A particle in a convex heptagon

The vertices are A(1, 0), B(3, 0), C(6, 1), D(8, 2), E(7, 4), F(4, 4) and G(0, 1). Bound the lowest eigenvalue λ of the continuum −∇² with hard walls.

Bounds are rounded outwards (lower ones down, upper ones up), and mean energies are rounded up. Gaps and errors come from the printed bounds.

Each side has a linear function d that vanishes on it, and a point's distance from it is d/|∇d|.

side | function | length | value at (4, 2) | length/distance
AB | d₁ = y | 2 | 2 | 1
BC | d₂ = 3y + 3 − x | √10 | 5 | 2
CD | d₃ = 2y + 4 − x | √5 | 4 | 5/4
DE | d₄ = 18 − 2x − y | √5 | 8 | 5/8
EF | d₅ = 4 − y | 3 | 2 | 3/2
FG | d₆ = 3x + 4 − 4y | 5 | 8 | 25/8
GA | d₇ = x + y − 1 | √2 | 5 | 2/5

The area is S = 20, the perimeter P = 19.049, and the last column adds up to Q = 9.9000. As 3d₂ + 5d₅ + d₆ = 33, the inradius is R ≤ 33/(3√10 + 5 + 5) ≤ 1.694. With j = 2.4048255… the first zero of J₀, the classical inequalities for convex regions give:

name | inequality | bound
Hersch | λ ≥ (π/2R)² | 0.8598
Makai | λ ≥ (πP/4S)² | 0.5595
Faber–Krahn | λ ≥ πj²/S | 0.9084
Pólya–Szegő | λ ≤ j²Q/2S | 1.432
Pólya | λ ≤ (πP/2S)² | 2.239

Next, |∇ψ|² = (3/10)(∂xψ − ∂yψ)² + (4/55)(2∂xψ + 3∂yψ)² + (1/22)(3∂xψ − ∂yψ)². The longest chords in these directions are (8/3)×(1, −1) (between F and (20/3, 4/3)), (4/3)×(2, 3) (between F and (4/3, 0)) and (20/13)×(3, −1) (between D and (44/13, 46/13)). On a chord t×v, the squared derivative along v costs at least π²/t², so λ ≥ π²(27/640 + 9/220 + 169/8800) ≥ 1.009.

Barta's bound is the infimum of −∇²φ/φ for a positive φ. With φ = d₁^0.1 d₂^0.9 d₄^0.9 d₅^0.3 d₆^0.7 d₇^0.8 that ratio is

0.09/d₁² + 0.9/d₂² + 0.45/d₄² + 0.21/d₅² + 5.25/d₆² + 0.32/d₇² − 0.54/(d₁d₂) + 0.18/(d₁d₄) + 0.06/(d₁d₅) + 0.56/(d₁d₆) − 0.16/(d₁d₇) + 1.62/(d₂d₄) + 1.62/(d₂d₅) + 18.9/(d₂d₆) − 2.88/(d₂d₇) − 0.54/(d₄d₅) + 2.52/(d₄d₆) + 4.32/(d₄d₇) − 1.68/(d₅d₆) + 0.48/(d₅d₇) + 1.12/(d₆d₇).

Exact Bernstein coefficients on 16 triangles show it to be at least 0.818. At (4.7, 2.2), where d = (2.2, 4.9, 3.7, 6.4, 1.8, 9.3, 5.9), it is 0.8202. This bound is below Faber–Krahn's.

Crouzeix–Raviart elements prove λ₂ ≥ 2.08, so Temple's bound is mean − variance/(2.08 − mean). The trial states are d₁d₂d₃d₄d₅d₆d₇ times a polynomial. The mean energy and variance below belong to the polynomial that is best for Temple, and Rayleigh's upper bound has its own.

degree | terms | mean | variance | Temple | Rayleigh | gap/Rayleigh | time
0 | 1 | 1.661 | 2.11 | no bound | 1.661 | – | 9 ms
1 | 3 | 1.515 | 1.57 | no bound | 1.489 | – | 10 ms
2 | 6 | 1.405 | 1.32 | no bound | 1.357 | – | 10 ms
4 | 15 | 1.381 | 1.15 | no bound | 1.295 | – | 20 ms
6 | 28 | 1.367 | 1.01 | no bound | 1.275 | – | 30 ms
8 | 45 | 1.351 | 0.850 | 0.185 | 1.2677 | 85% | 50 ms

Lehmann–Goerisch with 851 quintic finite-element functions gives 1.262270 ≤ λ ≤ 1.262272. Measured from the latter, Temple's error at degree 8 is about 200 times Rayleigh's. At C, with 171.9°, ψ grows as r^1.05, but these polynomials as r².